A band-filling lower bound for the Hubbard model on the honeycomb lattice with second-neighbour bonds at n = 1/2

Spin-½ electrons move on an infinite two-dimensional lattice with sites A and B in each cell. Each cell's bonds, with the far end's cell offset in brackets, are of two types:
  α (first neighbours): A–B, B–A(1,0), B–A(0,1), with t = 1
  β (second neighbours): A–A(1,0), B–B(1,0), A–A(0,1), B–B(0,1), A–A(1,−1), B–B(1,−1), with t = 0.25
Each site has nine bonds.

  H = −Σ_bonds t T_ij + Σ_sites U d_i,

with T_ij = Σ_σ (c†_iσ c_jσ + h.c.), n_i = n_i↑ + n_i↓ and d_i = n_i↑ n_i↓. Here U = 10. There are n = 1/2 electrons per site, or 1 per cell, and e is the ground-state energy per site. How well does Pauli's principle for the Hubbard operators bound e?

Bounds are rounded outwards (lower ones down, upper ones up). Gaps and percentages come from the printed numbers.

All sites are equivalent, so a ground state averaged over lattice symmetries and spin rotations has ⟨n_iσ⟩ = 1/4. Split c_σ into ξ_σ = c_σ(1 − n_−σ) and η_σ = c_σ n_−σ. Their mean anticommutators are 3/4 and 1/4, with no cross term. On a site Σ_σ η†η = 2d and ξ†η = 0, so for any μ and λ, H − μN is a quadratic form in (ξ, η). Each level ε of the hopping matrix gives it the block [[ε − μ, ε − λ], [ε − λ, ε − μ + 5]]. Since 0 ≤ A†A ≤ {A, A†} for any sum A of these operators, the matching block of occupations lies between 0 and diag(3/4, 1/4). Its least energy f is the sum of the negative eigenvalues of that diagonal matrix times the form's block. They solve E² − τE + D = 0, with τ the product's trace and D its determinant. With both spins,
  e ≥ 0.5μ + 2 avg f(ε),
where avg is the mean over the levels.

At wave vector k the levels solve ε² + (cos k₁ + cos k₂ + cos(k₁ − k₂))ε − 2.625 − 1.75 cos k₁ − 1.75 cos k₂ + 0.125 cos 2k₁ + 0.25 cos(k₁ + k₂) − 1.75 cos(k₁ − k₂) + 0.125 cos 2k₂ + 0.25 cos(2k₁ − k₂) + 0.25 cos(k₁ − 2k₂) + 0.125 cos(2k₁ − 2k₂) = 0. Let w sum the products of t over the walks of j steps from A to each site. By j:
    1: 1 on B(−1,0), B(0,−1), B; 0.25 on A(−1,0), A(−1,1), A(0,−1), A(0,1), A(1,−1), A(1,0). Σw² = 3.375.
    2: 3.375 on A; 1.125 on 6 sites; 1 on 6 sites; 0.5 on 6 sites; 0.125 on 6 sites; 0.0625 on 6 sites. Σw² = 3405/128.
The moment M_j = avg ε^j is (−1)^j w at the start, and M_2j = Σw². These and longer walks give M_1 = 0, M_2 = 3.375, M_3 = −4.6875, M_4 = 3405/128, M_5 ≈ −80.039, M_6 ≈ 332.91, M_7 ≈ −1245.8 and M_8 ≈ 5018.5. Numbers marked ≈ are rounded from exact fractions, which the later steps use.

A site's |t| add up to 4.5, so x = ε/4.5 lies in [−1, 1], and any polynomial p(x) ≤ f there gives a bound. It suffices that p ≤ 0, p ≤ τ and p² − τp + D ≥ 0, which exact root isolation confirms. The mean of x^j is M_j/4.5^j, shown rounded where it is long.
  μ = −0.6, λ = −2.3: τ = ε + 1.85, D = 0.3ε − 0.361875, p = −1.837x² + 1.23x − 0.206, and −0.3 + 2(−0.206 − 1.837 × 1/6) gives e ≥ −1.3244.
  μ = −0.6, λ = −2.1: τ = ε + 1.85, D = 0.375ε − 0.196875, p = 0.919x⁴ + 0.606x³ − 2.421x² + 1.01x − 0.115, and −0.3 + 2(−0.115 − 2.421 × 1/6 + 0.606 × (−25/486) + 0.919 × 0.064872) gives e ≥ −1.2802.
  μ = −1, λ = −2.1: τ = ε + 2.25, D = 0.525ε + 0.298125, p = −6.689x⁶ − 9.737x⁵ + 1.313x⁴ + 5.315x³ − 1.93x² + 0.159x − 0.004, and −0.5 + 2(−0.004 − 1.93 × 1/6 + 5.315 × (−25/486) + 1.313 × 0.064872 − 9.737 × (−0.043375) − 6.689 × 0.040092) gives e ≥ −1.2195.
For the last, with each entry rounded from its exact value:
ε | τ | D | roots | f | p
−4.5 | −2.250 | −2.064 | −2.950, 0.700 | −2.950 | −3.047
−3.375 | −1.125 | −1.474 | −1.900, 0.775 | −1.900 | −1.916
−2.25 | 0 | −0.883 | −0.940, 0.940 | −0.940 | −0.949
−1.125 | 1.125 | −0.293 | −0.218, 1.343 | −0.218 | −0.234
0 | 2.250 | 0.298 | 0.141, 2.109 | 0 | −0.004
1.125 | 3.375 | 0.889 | 0.288, 3.087 | 0 | −0.008
2.25 | 4.500 | 1.479 | 0.357, 4.143 | 0 | −0.069
3.375 | 5.625 | 2.070 | 0.396, 5.229 | 0 | −1.814
4.5 | 6.750 | 2.661 | 0.420, 6.330 | 0 | −11.573

Upper bounds come from trial states. Uncorrelated sites, filled at random so as to minimize just the on-site terms, have energy 0. A Hartree–Fock state in a tripled cell (local spins up to 0.20, hardly any net spin) gives e ≤ −0.8212. Separate strips holding 13/18 of the bonds, in matrix-product states of bond dimension 120, give e ≤ −0.9210. A gap is the distance from a lower bound to −0.9210, relative to the energy 0.9210 gained over the uncorrelated sites.

Higher degrees use longer walks:
highest degree allowed | μ | λ | lower bound | gap | seconds
2 | −0.6 | −2.3 | −1.3244 | 44% | 0.2
4 | −0.6 | −2.1 | −1.2802 | 39% | 0.1
6 | −1 | −2.1 | −1.2195 | 32% | 0.1
8 | −0.92 | −2.03 | −1.2121 | 32% | 0.3
12 | −0.97 | −1.96 | −1.2046 | 31% | 0.5
16 | −0.95 | −1.94 | −1.2016 | 30% | 0.9
24 | −0.95 | −1.92 | −1.1986 | 30% | 0.9

Bounding the two parts of H separately gives −1.3474 for the free band (at degree 24) and 0 for the on-site term, a gap of 46%. The table's last row closes 35% of that. With λ = μ, so that no multiple of ξ†η = 0 is added to H − μ Σ c†c, degree 24 gives −1.2669 in place of −1.1986.

Anderson's bound instead spreads one cell of H − μN over equivalent terms of an operator h on the sites B00 A01 B01 A10 B10 A11, numbered from 1, and takes its lowest level over all particle numbers. Sites are named by position, so B10 is site B of cell (1,0). The best weights, at μ = 0.13, round to
  h = −3(T_12 + T_14 + T_23 + T_36 + T_45 + T_56)/6 − 1.5(T_13 + T_15 + T_24 + T_26 + T_35 + T_46)/6 + 20(d_1 + d_2 + d_3 + d_4 + d_5 + d_6)/6 − 0.26(n_1 + n_2 + n_3 + n_4 + n_5 + n_6)/6.
With 0, 1, 2, … electrons the lowest levels are about 0.00, −1.54, −2.797, −2.797, −2.73, −2.31, −1.48, 1.21, 4.04, 7.61, 11.40, 15.44, 19.48. The proved minimum gives e ≥ [−2.7968 + 0.13]/2 = −1.3334. A separate certificate, not shown, has less rounded coefficients, and its own minimum over all particle numbers gives −1.3333.
Below, n varies, and new upper bounds are from mean-field states.
n | separate parts | degree 24 | cluster | upper bound
1/4 | −0.8752 | −0.8512 | −1.0526 | −0.7169
1/2 | −1.3474 | −1.1986 | −1.3333 | −0.9210
3/4 | −1.5583 | −1.0908 | −1.1621 | −0.6174
1 | −1.5762 | −0.5506 | −0.6111 | −0.2941
The cluster never beats the degree-24 bound here.

Result: −1.1986 ≤ e ≤ −0.9210, a gap of 30%. The lower bound comes from band filling at degree 24, by a separate certificate that is not shown. The best mean-field energy found, −0.8212, is too high by 0.0998 to 0.3774.